At which order in the interaction does each density-matrix bound fail? HAsNH, (4e, 4o)

The model geometry is planar Cs, with these bond lengths in Å: As–N 1.71; N–H1 1.03; As–H2 1.54. Angles: H1–N–As 107°, H2–As–N 97°. Dihedral: H1–N–As–H2 180°. H is the Coulomb Hamiltonian of 4 electrons in the 4 active orbitals of a ¹A′ CASSCF/cc-pVDZ solution, with 19 inner orbitals (15 a′, 4 a″) kept full. The orbitals listed are the canonical Hartree–Fock orbitals of this H. This finite model is defined by its integrals in double precision, and its lower bounds say nothing about the continuum.

Orbitals (Cs labels; main atomic weights):
1 (a′): σ(N–H1); N 2p 55%, H1 1s 37%
2 (a″): π(As–N); N 2p 54%, As 4p 45%
3 (a″): π*(As–N); As 4p 54%, N 2p 46%
4 (a′): σ*(N–H1); H1 1s 56%, N 2p 28%

The determinant Φ with occupations |2200⟩ lies at −2289.7170 hartree. E is H's lowest singlet eigenvalue, in millihartree (mEh) from there, and −E will be called the correlation energy. Now let F be Φ's Fock operator and H(λ) = F + λ(H − F), with integrals again in double precision. E(λ) is its lowest singlet eigenvalue minus ⟨Φ|H(λ)|Φ⟩. How do the lower bounds on E(λ)/λ² depend on λ?

Energy bounds are rounded outwards (lower ones down, upper ones up). The gaps and percentages that follow come from the printed numbers, and are rounded up where marked ≤.

⟨H⟩ is linear in the one- and two-electron density matrices (the moments), so its minimum under conditions that every state obeys is a lower bound, here certified in interval arithmetic. The minimizing moments are called the optimum. With annihilators a, occupations n = a†a and their total N, ⟨B†B⟩ ≥ 0 for any linear combination B of monomials aa (D), a†a† (Q) or a†a (G). For aaa (T1) or a†aa (T2), the three-electron terms cancel in ⟨B†B + BB†⟩ ≥ 0. The moments are spin-invariant, and obey the sum rules ⟨X(N − 4)⟩ = ⟨XS_z⟩ = 0 for X = 1 or a†a.

The orbital energies are −717, −389, 96, 687 mEh. As λ → 0, E/λ² tends to the MP2 energy. In it, moving electrons i,j → a,b gives −c(x² + y² − xy)/Δ, with the repulsion integrals x = (i,a|j,b) and y = (i,b|j,a), the rise Δ in orbital energies, and c = 1, 2 or 4 orderings of the indices. The largest terms are:
2,2 → 3,3: (2,3|2,3) = 143, so −143²/970 = −21.1
1,1 → 4,4: (1,4|1,4) = 185, so −185²/2808 = −12.2
1,2 → 3,4: (1,3|2,4) = 12 and (1,4|2,3) = 72, so −4×(12² + 72² − 12×72)/1889 = −9.5
From unrounded integrals, all terms add up to −42.95 (uncertified).

Bounds on E/λ², from above by the numerically exact full-CI state Ψ, with each gap as a share of that correlation energy. Pauli caps each spin orbital at one electron, and – was not solved.
λ | weight of Φ | upper | D+Pauli | DQ | DG | DQG | DQG+T1 | DQG+T1+T2
1/32 | 0.99997 | −43.4003 | −8907 (20423%) | −98.7 (127%) | −44.789 (3.2%) | −44.104 (1.6%) | −43.4006 (0.00069%) | –
1/16 | 0.99987 | −43.8621 | −4498 (10155%) | −99.7 (127%) | −45.276 (3.2%) | −44.586 (1.7%) | −43.8630 (0.0021%) | –
1/8 | 0.9995 | −44.8200 | −2294 (5018%) | −101.9 (127%) | −46.289 (3.3%) | −45.589 (1.7%) | −44.8233 (0.0074%) | −44.8201 (≤ 0.00023%)
1/4 | 0.9976 | −46.8862 | −1196 (2451%) | −106.5 (127%) | −48.489 (3.4%) | −47.764 (1.9%) | −46.9000 (0.029%) | −46.8864 (≤ 0.00043%)
1/2 | 0.9879 | −51.7591 | −653 (1162%) | −116.8 (126%) | −53.744 (3.8%) | −52.933 (2.3%) | −51.8176 (0.11%) | −51.7592 (≤ 0.00020%)
1 | 0.916 | −66.1507 | −402 (508%) | −144.5 (118%) | −69.29 (4.7%) | −68.31 (3.3%) | −66.356 (0.31%) | −66.1883 (0.057%)
2 | 0.346 | −122.0751 | −337 (176%) | −272.1 (123%) | −125.95 (3.2%) | −124.51 (2.0%) | −122.1963 (0.099%) | −122.0830 (0.0065%)
−1/2 | 0.9945 | −36.9177 | −504 (1265%) | −83.4 (126%) | −38.055 (3.1%) | −37.488 (1.5%) | −36.9562 (0.10%) | −36.9179 (≤ 0.00055%)
−1 | 0.983 | −32.4550 | −293 (803%) | −72.6 (124%) | −33.523 (3.3%) | −33.033 (1.8%) | −32.5720 (0.36%) | −32.4557 (0.0022%)
seconds at λ = 1 | – | – | 0.02 | 0.04 | 0.05 | 0.06 | 0.08 | 0.2

If a gap in E goes as λᵖ, then doubling λ multiplies the gap in E/λ² by 2ᵖ⁻².
conditions | λ | p
D+Pauli | 1/32 to 1/16 | 2 + log₂(4454.1379/8863.5997) = 1.0
DQ | 1/32 to 1/16 | 2 + log₂(55.8379/55.2997) = 2.0
DG | 1/32 to 1/16 | 2 + log₂(1.4139/1.3887) = 2.0
DQG | 1/32 to 1/16 | 2 + log₂(0.7239/0.7037) = 2.0
DQG+T1 | 1/8 to 1/4 | 2 + log₂(0.0138/0.0033) = 4.1
To judge by these couplings: D+Pauli fails already at first order; DQ, DG and DQG get the second-order (MP2) term wrong; DQG+T1 has an error that falls much faster than λ²; DQG+T1+T2 is too tight to measure.

An eigenvalue is the least value of a condition's mean square over B with coefficients of norm 1. These are uncertified, like the moments below (– if above −10⁻⁵).
λ | 1/8 | 1/4 | 1/2 | 1 | 2 | −1/2 | −1
G at the DQ optimum | −0.0034 | −0.015 | −0.067 | −0.31 | −1.0 | −0.034 | −0.095
T1 at the DQG optimum | −0.00003 | −0.00014 | −0.00058 | −0.0032 | −0.036 | −0.00041 | −0.0012
T2 at the DQG optimum | −0.00005 | −0.00024 | −0.0010 | −0.0059 | −0.054 | −0.00072 | −0.0020

At λ = 1/4, the DQ optimum violates G, for example on orbitals 1 [σ(N–H1)], 2 [π(As–N)], 3 [π*(As–N)] and 4 [σ*(N–H1)]. Take B₁ = a†₄↓a₁↓, B₂ = a†₃↑a₂↑ and B₃ = a†₁↑a₄↑.
rounded mean of | Ψ | DQ
B₁†B₁ = n₁↓(1−n₄↓) = n₁↓ − n₁↓n₄↓ | 0.9995 | 0.9981
B₂†B₂ = n₂↑(1−n₃↑) = n₂↑ − n₂↑n₃↑ | 0.9981 | 0.9981
B₃†B₃ = (1−n₁↑)n₄↑ = n₄↑ − n₁↑n₄↑ | 0.0005 | 0.0019
B₁†B₂ = a†₁↓a₄↓a†₃↑a₂↑ = −a†₁↓a†₃↑a₄↓a₂↑ | 0.0005 | 0.0000
B₁†B₃ = a†₁↓a₄↓a†₁↑a₄↑ = a†₁↑a†₁↓a₄↓a₄↑ | −0.0178 | −0.0497
B₂†B₃ = a†₂↑a₃↑a†₁↑a₄↑ = −a†₁↑a†₂↑a₄↑a₃↑ | −0.0077 | −0.0438
For B = B₁ + B₂ + 15B₃, the last column gives ⟨B†B⟩ = 0.9981 + 0.9981 + 225×0.0019 + 2×0.0000 − 30×0.0497 − 30×0.0438 = −0.3813, against 1.3461 in Ψ.

At λ = 1/4, the DQG optimum violates T1, for example on orbitals 1 [σ(N–H1)], 2 [π(As–N)], 3 [π*(As–N)] and 4 [σ*(N–H1)]. Take B₁ = a₄↑a₃↑a₂↓ and B₂ = a₄↓a₄↑a₁↑ (braces are anticommutators).
rounded mean of | Ψ | DQG
{B₁†, B₁} = n₂↓n₃↑n₄↑ + (1−n₂↓)(1−n₃↑)(1−n₄↑) = 1 − n₂↓ − n₃↑ − n₄↑ + n₂↓n₃↑ + n₂↓n₄↑ + n₃↑n₄↑ | 0.00012 | 0.00012
{B₂†, B₂} = n₁↑n₄↑n₄↓ + (1−n₁↑)(1−n₄↑)(1−n₄↓) | 0.00001 | 0.00000
{B₁†, B₂} = −[n₄↑ + (1−n₄↑)]a†₂↓a†₃↑a₄↓a₁↑ = −a†₂↓a†₃↑a₄↓a₁↑ | −0.00003 | −0.00013
In the last column B₂ has a mean square of about zero, which by Cauchy–Schwarz leaves no room for such a cross term. For B = B₁ + B₂, ⟨B†B + BB†⟩ = 0.00012 + 0.00000 − 2×0.00013 = −0.00014, against 0.00007 in Ψ.

At λ = 2, the DQ optimum violates G, for example on orbitals 1 [σ(N–H1)], 2 [π(As–N)], 3 [π*(As–N)] and 4 [σ*(N–H1)]. Take B₁ = a†₂↑a₁↑ and B₂ = a†₃↓a₄↓.
rounded mean of | Ψ | DQ
B₁†B₁ = n₁↑(1−n₂↑) = n₁↑ − n₁↑n₂↑ | 0.495 | 0.003
B₂†B₂ = (1−n₃↓)n₄↓ = n₄↓ − n₃↓n₄↓ | 0.082 | 0.003
B₁†B₂ = a†₁↑a₂↑a†₃↓a₄↓ = a†₁↑a†₃↓a₄↓a₂↑ | −0.145 | −0.751
In the last column the cross term's size exceeds the Cauchy–Schwarz limit √(0.003×0.003) = 0.003. For B = B₁ + B₂, ⟨B†B⟩ = 0.003 + 0.003 − 2×0.751 = −1.496, against 0.287 in Ψ.

At λ = 2, the DQG optimum violates T1, for example on orbitals 1 [σ(N–H1)], 2 [π(As–N)], 3 [π*(As–N)] and 4 [σ*(N–H1)]. Take B₁ = a₂↑a₁↓a₁↑ and B₂ = a₄↑a₃↓a₁↑.
rounded mean of | Ψ | DQG
{B₁†, B₁} = n₁↑n₁↓n₂↑ + (1−n₁↑)(1−n₁↓)(1−n₂↑) = 1 − n₁↑ − n₁↓ − n₂↑ + n₁↑n₁↓ + n₁↑n₂↑ + n₁↓n₂↑ | 0.407 | 0.432
{B₂†, B₂} = n₁↑n₃↓n₄↑ + (1−n₁↑)(1−n₃↓)(1−n₄↑) | 0.051 | 0.014
{B₁†, B₂} = [n₁↑ + (1−n₁↑)]a†₁↓a†₂↑a₄↑a₃↓ = a†₁↓a†₂↑a₄↑a₃↓ | −0.133 | −0.121
In the last column the cross term's size exceeds the Cauchy–Schwarz limit √(0.432×0.014) = 0.078. For B = B₁ + 3B₂, ⟨B†B + BB†⟩ = 0.432 + 9×0.014 − 6×0.121 = −0.168, against 0.068 in Ψ.

At λ = −1, the DG optimum violates Q, for example on orbitals 1 [σ(N–H1)], 2 [π(As–N)] and 3 [π*(As–N)]. Take B₁ = a†₃↑a†₃↓, B₂ = a†₂↑a†₂↓ and B₃ = a†₁↑a†₁↓.
rounded mean of | Ψ | DG
B₁†B₁ = (1−n₃↑)(1−n₃↓) = 1 − n₃↑ − n₃↓ + n₃↑n₃↓ | 0.9860 | 0.9861
B₂†B₂ = (1−n₂↑)(1−n₂↓) = 1 − n₂↑ − n₂↓ + n₂↑n₂↓ | 0.0099 | 0.0100
B₃†B₃ = (1−n₁↑)(1−n₁↓) = 1 − n₁↑ − n₁↓ + n₁↑n₁↓ | 0.0027 | 0.0026
B₁†B₂ = a₃↓a₃↑a†₂↑a†₂↓ = a†₂↑a†₂↓a₃↓a₃↑ | 0.0987 | 0.1007
B₁†B₃ = a₃↓a₃↑a†₁↑a†₁↓ = a†₁↑a†₁↓a₃↓a₃↑ | 0.0090 | 0.0189
B₂†B₃ = a₂↓a₂↑a†₁↑a†₁↓ = a†₁↑a†₁↓a₂↓a₂↑ | 0.0011 | −0.0004
For B = B₁ − 7B₂ − 4B₃, the last column gives ⟨B†B⟩ = 0.9861 + 49×0.0100 + 16×0.0026 − 14×0.1007 − 8×0.0189 − 56×0.0004 = −0.0657, against 0.1221 in Ψ.

The DQ gap is 25 times the DG gap with repulsion (λ = 1), and 38 times it with attraction (λ = −1).